A two-electron GaN quantum dot in a magnetic field

Two electrons move in a continuous plane with ħω₀ = 5 meV of parabolic confinement and a perpendicular field of 30 T. GaN is modelled by one band with m* = 0.2, dielectric constant 9.5 and |g*| = 2, taking 1 hartree = 27211.4 meV and μ_B = 0.057884 meV/T as exact. Is the ground state a singlet or a triplet?

Bounds on ε, on energies and on the fields at which levels change order are rounded outwards (lower ones down, upper ones up). Percentages come from the printed bounds.

In meV, ½ħω_c = 0.057884 × 30/0.2 = 8.682600, ħω = √(5² + 8.682600²) = 10.01936, and the effective hartree is 27211.4 × 0.2/9.5² = 60.30227. So the relative motion is p² + r²/4 + λ/r with λ = √(60.30227/10.01936) = 2.453278. If λ/r raises its lowest level of angular momentum m by ε, the energy is 10.01936(2 + m + ε) − 8.682600m, less 2 × 0.057884 × 30 = 3.47304 for the triplets of odd m. Only m ≥ 0 can win.

In the free state, Bazley gives ε ≥ min(λ/⟨r⟩, 2), and first order ε ≤ λ⟨r⟩/(2m + 1). The tangent 1/r ≥ 3/2a − r²/2a³ leaves an oscillator.
m | ⟨r⟩ | Bazley | a | tangent | first order
0 | √(π/2) | 1.957 | 1.9 | 1.9368 + 1(√0.2847 − 1), so 1.470 | 3.075
1 | (3/2)√(π/2) | 1.304 | 2.3 | 1.6000 + 2(√0.5967 − 1), so 1.144 | 1.538
2 | (15/8)√(π/2) | 1.043 | 2.6 | 1.4154 + 3(√0.7208 − 1), so 0.962 | 1.154
3 | (35/16)√(π/2) | 0.894 | 3 | 1.2266 + 4(√0.8183 − 1), so 0.844 | 0.961
4 | (315/128)√(π/2) | 0.795 | 3.3 | 1.1151 + 5(√0.8635 − 1), so 0.761 | 0.841

Now let f be that state times n powers of r. Rayleigh–Ritz gives upper bounds, and the inner projection λ/r ≥ λ|g⟩⟨g|r|g⟩⁻¹⟨g|, on the functions g = (free Hamiltonian − energy)f, gives lower ones.
m | at λ = 0 | simple bounds | n = 8
0 | 20.039 | [39.646, 50.849] | [40.10020, 40.10021]
1 | 17.902 | [30.967, 33.313] | [31.67990, 31.67991]
2 | 22.712 | [33.162, 34.275] | [33.65564, 33.65565]
3 | 20.576 | [29.533, 30.205] | [29.88943, 29.88944]
4 | 25.386 | [33.351, 33.813] | [33.61936, 33.61937]
The tangent at a = 3.6 puts m = 5 above 30.242 even with the Zeeman term, and rises by about 0.80 for each further m. So the ground state is the m = 3 triplet, with the m = 4 singlet 3.72992 to 3.72994 meV higher. The simple bounds already decide among the listed m.

The first five m have these energies at other fields, where a higher m may lie lower.
B (T) | ħω | λ | m = 0 | m = 1 | m = 2 | m = 3 | m = 4
0 | √(25 + 0²) = 5.000 | 3.473 | [22.875, 22.876] | [24.369, 24.370] | [27.575, 27.576] | [31.494, 31.495] | [35.763, 35.764]
7.5 | √(25 + 2.171²) = 5.451 | 3.326 | [24.511, 24.512] | [23.147, 23.148] | [25.393, 25.394] | [26.667, 26.668] | [30.048, 30.049]
15 | √(25 + 4.341²) = 6.622 | 3.018 | [28.659, 28.660] | [24.748, 24.749] | [26.599, 26.600] | [25.865, 25.866] | [29.024, 29.025]
45 | √(25 + 13.02²) = 13.95 | 2.079 | [52.611, 52.612] | [40.122, 40.123] | [42.768, 42.769] | [36.515, 36.516] | [41.357, 41.358]
60 | √(25 + 17.365²) = 18.071 | 1.827 | [65.179, 65.180] | [48.882, 48.883] | [52.442, 52.443] | [43.922, 43.923] | [50.084, 50.085]
90 | √(25 + 26.0478²) = 26.5233 | 1.508 | [89.837, 89.838] | [66.418, 66.419] | [72.161, 72.162] | [59.396, 59.397] | [68.461, 68.462]

These selected pairs of levels provably change order:
m | n | between (T) | width/upper end | time
0 and 1 | 2 | 2.51 and 10.86 | 77% | 0.37 s
0 and 1 | 3 | 3.793 and 3.816 | 0.60% | 0.21 s
0 and 1 | 4 | 3.80282 and 3.80291 | 0.0024% | 0.19 s
0 and 1 | 6 | 3.80284 and 3.80285 | 0.00026% | 0.19 s
1 and 3 | 8 | 19.75087 and 19.75088 | 5.1×10⁻⁵% | 0.27 s